The anatomy of a DQG certificate for H₃GeF with Ge–F at 2.1 Å, (10e, 9o)

The model geometry is C3v, with these bond lengths in Å: Ge–F 1.74; each Ge–H 1.53. Angle: H1–Ge–H2 112°. From there Ge–F is set to 2.1 Å, the pieces moving rigidly. H is the Coulomb Hamiltonian of 10 electrons in the 9 natural orbitals of a ¹A′ CASSCF/cc-pVDZ solution, with 17 inner orbitals (12 a′, 5 a″) kept full. This finite model is defined by its integrals in double precision, and its lower bounds say nothing about the continuum.

Orbitals (Cs labels; main atomic weights; outer means beyond the valence shells):
1 (a′): F 2s
2 (a′): mixed; F 2p 84%, Ge 4p 8%
3 (a″): F 2p
4 (a′): σ(Ge–H1); H1 1s 46%, Ge 4p 24%
5 (a′): σ(Ge–F); F 2p 77%, Ge 4p 16%
6 (a′): σ*(Ge–F, Ge–H1); Ge 4p 34%, Ge 4s 19%, F 2p 13%, non-valence 22%
7 (a′): σ*(Ge–H1); Ge 4p 36%, H1 1s 25%, non-valence 35%
8 (a″), 9 (a′): outer F p

The determinant Φ with occupations |222220000⟩ lies at −2176.4992 hartree. E is H's lowest singlet eigenvalue, in millihartree (mEh) from there, and −E will be called the correlation energy. Which spin and symmetry blocks of the D, Q and G conditions carry the lower bound, and which squares hold its slack?

Energy bounds are rounded outwards (lower ones down, upper ones up). The gaps and percentages that follow come from the printed numbers, except the channels' shares in Φ and Ψ, which are rounded to add up to 100%.

⟨H⟩ is linear in the one- and two-electron density matrices (the moments), so its minimum under conditions that every state obeys is a lower bound, here certified in interval arithmetic. The minimizing moments are called the optimum. With annihilators a, occupations n = a†a and their total N, ⟨B†B⟩ ≥ 0 for any linear combination B of monomials aa (D), a†a† (Q) or a†a (G). The moments are spin-invariant, and obey the sum rules ⟨X(N − 10)⟩ = ⟨XS_z⟩ = 0 for X = 1 or a†a. So the 10 electrons form 15 singlet and 30 triplet pairs, and the 8 holes 10 and 18. The singlet operators are P(p,q) = (a_p↑a_q↓ + a_q↑a_p↓)/√2, P(p,p) = a_p↑a_p↓ and C(p,q) = (a†_p↑a_q↑ + a†_p↓a_q↓)/√2, and the triplets are represented by R(p,q) = a_p↑a_q↑ and M(p,q) = a†_p↑a_q↓. Each condition thus splits into a singlet and a triplet channel, which are matrices with a row for each operator.

Full CI (2,744 ¹A′ functions) gives a state Ψ with the leading weights |222220000⟩ 0.955, |222202000⟩ 0.0082, |221211010⟩ 0.0058, |220220020⟩ 0.0027, |212211100⟩ 0.0024, |212211001⟩ 0.0023 and occupations 1.999, 1.983, 1.982, 1.978, 1.965, 0.038, 0.022, 0.018, 0.015. Ψ proves E ≤ −121.40 and is numerically exact, so a lower bound's gap to that is its own slack. DQG gives E ≥ −125.64 in 0.9 s, a gap of 4.24 mEh, or 3.5% of the correlation energy.

The multipliers found write H − L = Σ w B†B, with L the bound and w ≥ 0 in mEh, up to the sum rules and the spin average. So in Φ the squares add up to −L = 125.64 mEh. These are the largest, with the leading terms of each normalized B (all such details are uncertified).
block | terms of B that annihilate Φ | its other terms | w | ⟨B†B⟩ in Φ | product
G singlet A′ | 0.49 C(3,8) + 0.39 C(5,6) − 0.34 C(2,9) + … | −0.28 C(4,4) + 0.12 C(3,3) + 0.12 C(6,5) + 0.09 C(8,3) + 0.08 C(1,1) + … | 2417 | 0.033 | 79.8
G triplet A′ | 0.61 M(3,8) − 0.45 M(2,9) − 0.34 M(2,7) + … | −0.05 M(8,3) − 0.04 M(6,5) + 0.03 M(9,2) + 0.03 M(7,2) − 0.02 M(7,5) + … | 1222 | 0.0064 | 7.82
G singlet A′ | 0.41 C(3,8) − 0.39 C(7,9) − 0.33 C(2,9) + … | 0.32 C(4,4) − 0.13 C(3,3) − 0.09 C(1,1) − 0.06 C(2,2) − 0.05 C(5,5) + … | 848 | 0.0062 | 5.26
Q singlet A′ | 0.77 P†(4,4) − 0.40 P†(2,4) + 0.27 P†(4,7) + … | −0.05 P†(7,9) − 0.05 P†(6,7) + 0.04 P†(7,7) + 0.03 P†(6,6) + 0.03 P†(9,9) + … | 448 | 0.0091 | 4.08
That is 77% of the sum.

In Ψ they add up to the gap, and the bound would be exact if every B annihilated Ψ. These are the largest there.
block | terms of B that annihilate Φ | its other terms | w | ⟨B†B⟩ in Ψ | product
G singlet A′ | 0.49 C(3,8) + 0.39 C(5,6) − 0.34 C(2,9) + … | −0.28 C(4,4) + 0.12 C(3,3) + 0.12 C(6,5) + 0.09 C(8,3) + 0.08 C(1,1) + … | 2417 | 0.00026 | 0.628
G singlet A′ | 0.41 C(3,8) − 0.39 C(7,9) − 0.33 C(2,9) + … | 0.32 C(4,4) − 0.13 C(3,3) − 0.09 C(1,1) − 0.06 C(2,2) − 0.05 C(5,5) + … | 848 | 0.00036 | 0.305
G singlet A′ | 0.58 C(5,6) − 0.35 C(6,9) + 0.27 C(5,2) + … | 0.03 C(5,5) + 0.03 C(6,5) − 0.02 C(7,2) − 0.02 C(2,2) + 0.02 C(8,3) + … | 607 | 0.00046 | 0.279
D triplet A′ | 0.67 R(3,8) − 0.50 R(2,9) − 0.36 R(2,7) + … | none above 0.01 | 1647 | 0.00016 | 0.264
That is 35% of the sum.

Each channel's share of those two sums, over all its squares before rounding, and the bound without it:
channel | rows | in Φ | in Ψ | E ≥ without it | factor on the gap
D singlet | 45 | 5% | 3% | −128.41 | ×1.65
D triplet | 36 | < 1% | 6% | −126.71 | ×1.25
Q singlet | 45 | 9% | 11% | −135.62 | ×3.35
Q triplet | 36 | < 1% | 5% | −126.28 | ×1.15
G singlet | 81 | 75% | 61% | −664 | ×128
G triplet | 81 | 11% | 14% | −132.84 | ×2.70

Without the G singlet, the optimum violates G, for example on orbitals 3 [F 2p], 5 [σ(Ge–F)], 6 [σ*(Ge–F, Ge–H1)] and 8 [outer F p]. Take B₁ = a†₈↓a₃↓, B₂ = a†₆↓a₅↓ and B₃ = a†₃↑a₈↑.
rounded mean of | Ψ | optimum
B₁†B₁ = n₃↓(1−n₈↓) = n₃↓ − n₃↓n₈↓ | 0.991 | 0.905
B₂†B₂ = n₅↓(1−n₆↓) = n₅↓ − n₅↓n₆↓ | 0.979 | 0.860
B₃†B₃ = (1−n₃↑)n₈↑ = n₈↑ − n₃↑n₈↑ | 0.009 | 0.089
B₁†B₂ = a†₃↓a₈↓a†₆↓a₅↓ = −a†₃↓a†₆↓a₈↓a₅↓ | 0.009 | 0.012
B₁†B₃ = a†₃↓a₈↓a†₃↑a₈↑ = a†₃↑a†₃↓a₈↓a₈↑ | −0.053 | −0.251
B₂†B₃ = a†₅↓a₆↓a†₃↑a₈↑ = −a†₃↑a†₅↓a₈↑a₆↓ | −0.043 | −0.243
For B = B₁ + B₂ + 3B₃, the last column gives ⟨B†B⟩ = 0.905 + 0.860 + 9×0.089 + 2×0.012 − 6×0.251 − 6×0.243 = −0.374, against 1.493 in Ψ.

Without the Q singlet, the optimum violates Q, for example on orbitals 1 [F 2s], 5 [σ(Ge–F)] and 6 [σ*(Ge–F, Ge–H1)]. Take B₁ = a†₆↑a†₆↓, B₂ = a†₅↑a†₅↓ and B₃ = a†₁↑a†₁↓.
rounded mean of | Ψ | optimum
B₁†B₁ = (1−n₆↑)(1−n₆↓) = 1 − n₆↑ − n₆↓ + n₆↑n₆↓ | 0.972 | 0.968
B₂†B₂ = (1−n₅↑)(1−n₅↓) = 1 − n₅↑ − n₅↓ + n₅↑n₅↓ | 0.010 | 0.010
B₃†B₃ = (1−n₁↑)(1−n₁↓) = 1 − n₁↑ − n₁↓ + n₁↑n₁↓ | 0.000 | 0.002
B₁†B₂ = a₆↓a₆↑a†₅↑a†₅↓ = a†₅↑a†₅↓a₆↓a₆↑ | −0.091 | −0.107
B₁†B₃ = a₆↓a₆↑a†₁↑a†₁↓ = a†₁↑a†₁↓a₆↓a₆↑ | −0.011 | −0.036
B₂†B₃ = a₅↓a₅↑a†₁↑a†₁↓ = a†₁↑a†₁↓a₅↓a₅↑ | 0.001 | −0.004
For B = B₁ + 5B₂ + 4B₃, the last column gives ⟨B†B⟩ = 0.968 + 25×0.010 + 16×0.002 − 10×0.107 − 8×0.036 − 40×0.004 = −0.268, against 0.264 in Ψ.

Without the G triplet, the optimum violates G, for example on orbital 1 [F 2s]. For B = a†₁↑a₁↓, B†B = (1−n₁↑)n₁↓ = n₁↓ − n₁↑n₁↓ has the mean 0.0001 in Ψ, but −0.0009 in that optimum.

Without the D singlet, the optimum violates D, for example on orbitals 5 [σ(Ge–F)], 6 [σ*(Ge–F, Ge–H1)] and 7 [σ*(Ge–H1)]. Take B₁ = a₅↓a₅↑, B₂ = a₆↓a₆↑ and B₃ = a₇↓a₇↑.
rounded mean of | Ψ | optimum
B₁†B₁ = n₅↑n₅↓ | 0.9754 | 0.9763
B₂†B₂ = n₆↑n₆↓ | 0.0102 | 0.0113
B₃†B₃ = n₇↑n₇↓ | 0.0038 | 0.0032
B₁†B₂ = a†₅↑a†₅↓a₆↓a₆↑ | −0.0913 | −0.1040
B₁†B₃ = a†₅↑a†₅↓a₇↓a₇↑ | −0.0126 | −0.0315
B₂†B₃ = a†₆↑a†₆↓a₇↓a₇↑ | 0.0026 | −0.0008
For B = B₁ + 6B₂ + 5B₃, the last column gives ⟨B†B⟩ = 0.9763 + 36×0.0113 + 25×0.0032 − 12×0.1040 − 10×0.0315 − 60×0.0008 = −0.1479, against 0.3720 in Ψ.

Without the D triplet, the optimum violates D, for example on orbitals 3 [F 2p] and 8 [outer F p]. For B = a₈↑a₃↑, B†B = n₃↑n₈↑ has the mean 0.0004 in Ψ, but −0.0005 in that optimum.

Dropping a single symmetry block of G gives these lower bounds, and factors on the gap.
symmetry | rows | singlet | triplet
A′ | 53 | −660 (×127) | −132.70 (×2.67)
A″ | 28 | −130.87 (×2.23) | −125.65 (×1.00)